Building the Kantorovich potential of three electrons on 11 sites of a face-centred cubic lattice

A finite lattice model has three electrons, at most one per site. With coordinates in units of 1/√2, the sites are A (1,0,0), B (2,1,0), C (1,2,0), D (3,2,0), E (0,2,1), F (2,2,1), G (1,3,1), H (0,1,2), J (2,1,2), K (1,2,2), L (0,3,2). The Coulomb pair energy 100/r is rounded to w = 100, 71, 58, 50, 45, 41, 38 at squared distances r² = 1, 2, 3, 4, 5, 6, 7. The mean occupations are ρ = A 0.2, B 0.4, C 0.4, D 0.2, E 0.4, F 0.2, G 0.2, H 0.4, J 0.2, K 0.2, L 0.2. A plan is a mixture of configurations (lists of occupied sites) with these means, and V is the least mean repulsion of any plan. No quantum state with these occupations has less.

The pair energies are
    B   C   D   E   F   G   H   J   K   L
A 100  71  50  58  58  45  58  58  50  38
B     100 100  58 100  58  50  71  58  41
C          71 100 100 100  58  58  71  58
D              45 100  58  38  58  50  38
E                  71 100 100  58 100 100
F                     100  58 100 100  58
G                          58  58 100 100
H                              71 100  71
J                                 100  50
K                                     100

Given any potential u on the sites, call a configuration's repulsion minus its sum of u its net energy. If c is the lowest of the 165 net energies, averaging gives V ≥ c + Σ u_i ρ_i. Start from the Hartree potential Σ_{j≠i} w_ij ρ_j, rounded: u = A 175, B 189, C 209, D 172, E 210, F 235, G 219, H 174, J 188, K 232, L 185. The lowest is AFL, with c = 154 − 175 − 235 − 185 = −441, so V ≥ −441 + 594 = 153.

If every lowest configuration has at most k electrons in a set S, but ρ(S) > k, raising u on S by δ gains δ(ρ(S) − k), until a fuller configuration ties. Each step scans many sets for an S with a large gain. It lists the configurations that are lowest, then one that ties with them soonest and its present net energy.
1. S = BCEHL has ρ = 1.8 but gets 1 from AFL. BGH has 2 there, at 166 − 189 − 219 − 174 = −416, so δ = 25. Now u = (175, 214, 234, 172, 235, 235, 219, 199, 188, 232, 210), c = −466, V ≥ 173.
2. S = ACDEH has ρ = 1.6 but gets 1 from AFL, BGH, CJL. AEF has 2 there, at 187 − 175 − 235 − 235 = −458, so δ = 8. Now u = (183, 214, 242, 180, 243, 235, 219, 207, 188, 232, 210), c = −474, V ≥ 177.8.
3. S = DEHJ has ρ = 1.2 but gets at most 1 from AEF, AFL, BGH, CJL. CDH has 2 there, at 167 − 242 − 180 − 207 = −462, so δ = 12. Now u = (183, 214, 242, 192, 255, 235, 219, 219, 200, 232, 210), c = −486, V ≥ 180.2.
4. S = K has ρ = 0.2 but gets none from AEF, BGH, CDH, CJL, DEJ. BEK has 1 there, at 216 − 214 − 255 − 232 = −485, so δ = 1. Now u = (183, 214, 242, 192, 255, 235, 219, 219, 200, 233, 210), c = −486, V ≥ 180.4.

The lowest configurations can now be mixed into ρ, and such a plan attains the bound:
probability | configuration | repulsion | sum of u
0.2 | AEF | 58 + 58 + 71 = 187 | 673
0.2 | BEK | 58 + 58 + 100 = 216 | 702
0.2 | BGH | 58 + 50 + 58 = 166 | 652
0.2 | CDH | 71 + 58 + 38 = 167 | 653
0.2 | CJL | 58 + 58 + 50 = 166 | 652
Hence V = 0.2·187 + 0.2·216 + 0.2·166 + 0.2·167 + 0.2·166 = 180.4, which is 116.36 below the mean field, Σ_{i<j} w_ij ρ_i ρ_j = 296.76. Relative to that 116.36, the gap was 24% initially, 6.4% after step 1, 2.2% after step 2 and 0.17% after step 3.

An error in the potential leaves the bound valid, at this price:
change | a lowest configuration | change in c | change in Σ u_i ρ_i | loss
u_B + 5 | BEK | −5 | 2 | 3
u_B − 5 | AEF | 0 | −2 | 2
u_E + 5 | AEF | −5 | 2 | 3
u_E − 5 | BGH | 0 | −2 | 2
u_A + 5 | AEF | −5 | 1 | 4
u_A − 5 | BEK | 0 | −1 | 1
u_F + 5 | AEF | −5 | 1 | 4
u_F − 5 | BEK | 0 | −1 | 1